Quantum bond vibrations in a C₁₇H₁₃⁻ skeleton with two five-membered rings and one seven-membered ring

In a Su–Schrieffer–Heeger model without Coulomb terms, 18 π electrons in all, each of spin ½, move on 17 carbon atoms, bonded along 1–2–3–4–5–6–7–8–9–10–11–12–6, 3–7, 4–13–14–15–16–17–13. The one-electron matrix h has −t on each of the 19 bonds, and each t is the coordinate of its own untruncated oscillator, with the potential (t − 1)²/κ and the quantum ω. In units of an unstrained bond's hopping, κ = 0.6 and ω = 0.1. Enclose the ground energy E, counted from the free oscillators' zero-point energy.

Bounds are rounded outwards (lower ones down, upper ones up), and both terms of a bond's energy are rounded so as to lower it. The tables' gaps come from the printed numbers.

At t = 1, det(x + h) = (x² + x − 1)(x¹⁵ − x¹⁴ − 17x¹³ + 16x¹² + 112x¹¹ − 100x¹⁰ − 362x⁹ + 306x⁸ + 600x⁷ − 470x⁶ − 488x⁵ + 334x⁴ + 172x³ − 92x² − 18x + 8). The occupied Hückel levels are −2.477, −2.080, −1.727, −1.438, −1.177, −1.087, −0.618, −0.431, −0.324, which give −22.718. A Lewis structure that doubles 2–3, 4–13, 5–6, 7–8, 9–10, 11–12, 14–15, 16–17, at t = 1.6, gives E ≤ −8·2.6 = −20.8.

At any geometry the electrons' energy is at least −tr|X| + μ, with X = h − μ, and tr|X| ≤ tr(A + XA⁻¹X)/2 for every matrix A > 0. That is quadratic in the t's, so H lies above a set of softened harmonic oscillators. For μ = 0 and a diagonal A, each atom adds −A/2. A bond gains −ct², with c the mean of 1/A on its two atoms, and its ground energy is −c/(1 − κc) + (ω/2)(√(1 − κc) − 1).
A = 2.1, as in McClelland's bound, gives E ≥ −17·1.05 − 19(0.6667 + 0.0078) = −30.6655. Better, take A = 1.5 on the one atom with one bond, 2 on the eleven atoms with two bonds and 2.4 on the five atoms with three bonds:
one bond of type 1–2: c = 7/12, 1 − κc = 13/20, energy −0.8975 − 0.0097
seven bonds of type 2–2: c = 1/2, 1 − κc = 7/10, energy −0.7143 − 0.0082
seven bonds of type 2–3: c = 11/24, 1 − κc = 29/40, energy −0.6322 − 0.0075
four bonds of type 3–3: c = 5/12, 1 − κc = 3/4, energy −0.5556 − 0.0067
So E ≥ −(1·1.5 + 11·2 + 5·2.4)/2 − 1·0.9072 − 7·0.7225 − 7·0.6397 − 4·0.5623 = −30.4418.

From above, relaxing the bonds to t = 1 + κp, with p the bond order, moves the levels to −3.29, −2.83, −2.38, −2.00, −1.66, −1.44, −0.88, −0.61, −0.50, at an elastic cost of 4.232. From the unrounded levels, that determinant gives E ≤ −26.933, and mixing in states with one phonon and one electron–hole pair gives E ≤ −26.989 (20 ms). The unrounded levels' HOMO–LUMO gap goes from 0.738 to 1.080. The tables give upper minus lower bound relative to the upper bound's gain over Hückel, here 4.271. The choice A = |X|, with μ at the Fermi level, makes the inequality exact at one geometry. At the relaxed one its diagonal is 1.42, 1.90, 1.99, 2.05, 1.70, 2.08, 2.04, 1.74, 1.81, 1.76, 1.81, 1.73, 2.07, 1.76, 1.80, 1.80, 1.76. The first two rows are worked above, and each later bound is a separate certificate with a full matrix A.
A | E ≥ | gap
a number | −30.6655 | 86%
by number of bonds | −30.4418 | 81%
|X| with every t ≈ 1.36 | −27.320 | 7.7%
|X| at the relaxed geometry | −27.187 | 4.6%
optimized (30 ms) | −27.180 | 4.5%

At the relaxed geometry the comparison potential touches the true one and is convex, so for classical nuclei that geometry is the global minimum (to 10⁻⁶ in energy). The optimized A leaves frequencies of 0.60 to 0.86 times ω. Against the determinant it loses 0.247, 2.0% of that in the potential's minimum and 98.0% in zero-point energy, while the phonon admixture gains 0.056. Uncertified:
bonds | Hückel p | relaxed t | mean t in the lower bound
1–2 | 0.88 | 1.55 | 1.54
2–3 | 0.45 | 1.23 | 1.24
3–4 | 0.54 | 1.33 | 1.33
3–7 | 0.54 | 1.34 | 1.34
4–5, 15–16 | 0.62 | 1.37 | 1.37
4–13, 6–7 | 0.41 | 1.22 | 1.23
5–6 | 0.60 | 1.37 | 1.36
6–12 | 0.58 | 1.35 | 1.34
7–8 | 0.60 | 1.36 | 1.35
8–9 | 0.66 | 1.39 | 1.39
9–10 | 0.64 | 1.39 | 1.38
10–11 | 0.63 | 1.38 | 1.37
11–12, 14–15, 16–17 | 0.67 | 1.40 | 1.40
13–14, 13–17 | 0.59 | 1.36 | 1.35

one change | range of relaxed t | E ≥, relaxed A | E ≥, optimized A | E ≤ | gap
ω = 0.03 | as above | −27.010 | −27.009 | −26.950 | 1.4%
ω = 0.3 | as above | −27.692 | −27.647 | −27.085 | 13%
ω = 0.5 | as above | −28.198 | −28.088 | −27.165 | 21%
ω = 1 | as above | −29.462 | −29.112 | −27.324 | 39%
κ = 0.1 | 1.04 to 1.09 | −23.467 | −23.467 | −23.430 | 5.2%
κ = 0.2 | 1.08 to 1.18 | −24.213 | −24.212 | −24.142 | 4.9%
κ = 0.3 | 1.12 to 1.27 | −24.958 | −24.956 | −24.854 | 4.8%
κ = 1.2 | 1.41 to 2.12 | unstable | −31.617 | −31.267 | 4.1%
κ = 1.5 | 1.48 to 2.42 | unstable | −33.849 | −33.410 | 4.1%